Dicke model of 10 + 5 qubits

Qubits with Pauli matrices X, Y, Z form groups of N = 10 and 5, and Σₛ sums over group s. They couple to an untruncated mode through q = a + a† and yₛ = ΣₛXᵢ/√Nₛ. In units of a's quantum,
H = a†a + 0.125Σ₁Zᵢ + Σ₂Zᵢ + 0.6qy₁ + 0.4qy₂.
Enclose the ground energy E over all spin sectors, and ⟨q²⟩.

Bounds are rounded outwards (lower ones down, upper ones up), and product states' energies are rounded up. Gaps come from the printed numbers.

With |A|² = A†A, a†a = |a − a†|²/4 + q²/4 − 1/2, so the commuting coordinates x = (q, y₁, y₂) have the potential xᵀKx/4, with K = [1, 1.2, 0.8; 1.2, 0, 0; 0.8, 0, 0]. The qubits' splittings are Δ = 0.25, 2. If each group were an oscillator (Holstein–Primakoff), the squared frequencies would be the eigenvalues of diag(1, 0.25, 2)(K + diag(0, 0.25, 2)), so z³ − 5.0625z² + 2.6725z + 1.27 = 0 and z ≈ −0.298, 0.973, 4.39. A negative root means that ⟨X⟩ = 0 is unstable at large N, so there is no estimate. A product state with ⟨X⟩ = 0.991, 0.663, and each mode in its best Gaussian state, gives E ≤ −10.0276. Ritz's method on 2046 permutation-symmetric states about ⟨X⟩ = 0 gives E ≤ −10.0559, a gain of C ≈ 0.0283.

From below, subtract |A|²/4 for one operator A on each mode and each qubit, as if the ground state were a Gaussian in x.
For a: A = (a − a†) + 0.951q + 1.345y₁ + 0.329y₂. Its commutator leaves (0.951 − 1)/2 = −0.0245.
For a qubit of group 1: A = −icY + 1.376(X − y₁/√10) + (0.043q + 0.076y₁ − 0.009y₂)/√10. Its own X has the weight 1.376 + (0.076 − 1.376)/10 = 1.246, so c = 0.25/1.246 ≈ 0.20064 makes the commutator supply 0.125Z. In the sum over the group, Σ(X − y/√N)² = N − y² and its cross terms cancel, so the group costs 10(c² + 1.376²)/4 ≤ 4.8341.
For a qubit of group 2: A = −icY + 1.641(X − y₂/√5) + (0.302q − 0.275y₁ + 1.606y₂)/√5. Its own X has the weight 1.641 + (1.606 − 1.641)/5 = 1.634, so c = 2/1.634 ≈ 1.22399, and the cost is 5(c² + 1.641²)/4 ≤ 5.2388.
Let W's rows be the linear forms in x that end each A. What is left of K is
K + diag(0, 1.376², 1.641²) − WᵀW = [0.002546, 0.000687, 0.002496; 0.000687, 0.00295, −0.000171; 0.002496, −0.000171, 0.005323].
That is positive semidefinite, with the nonzero pivots 0.0025, 0.0028, 0.0026, so E ≥ −0.0245 − 4.8341 − 5.2388 = −10.0974.

With more digits, and with parts of W left out:
restriction | lower bound | gap/C | time
no x in the mode's A (adiabatic) | −10.528 | 17 | 20 ms
W diagonal | −11.297 | 44 | 20 ms
no q in the qubits' A | −10.144 | 3.1 | 10 ms
no y in the mode's A | −10.518 | 16 | 20 ms
no restriction | −10.0853 | 1.0 | 20 ms

Re-optimized squares give H + 0.01q² ≥ −9.8425 and H − 0.01q² ≥ −10.3513. Subtracting E ≤ −10.0559 and dividing shows 21.34 ≤ ⟨q²⟩ ≤ 29.54 in the ground state, where a's vacuum has 1.

With one thing changed, and C taken afresh in each row:
change | product state's ⟨X⟩ | its energy | oscillator estimate | E | gap/C
mode–qubit couplings × 0.25 | 0, 0 | −6.250000 | −6.274112 | [−6.273804, −6.273769] | 0.0015
× 0.5 | 0.769, 0.14 | −6.377 | unstable | [−6.469, −6.443] | 0.39
× 0.75 | 0.966, 0.404 | −7.605 | unstable | [−7.669, −7.638] | 0.94
× 1.5 | 0.999, 0.909 | −18.645 | unstable | [−18.693, −18.658] | 2.7
× 2 | 1, 0.969 | −31.795 | unstable | [−31.848, −31.818] | 1.3
each N × 4 | 0.991, 0.663 | −40.110 | unstable | [−40.167, −40.138] | 1.0
each N × 20 | 0.991, 0.663 | −200.552 | unstable | [−200.608, −200.580] | 1.0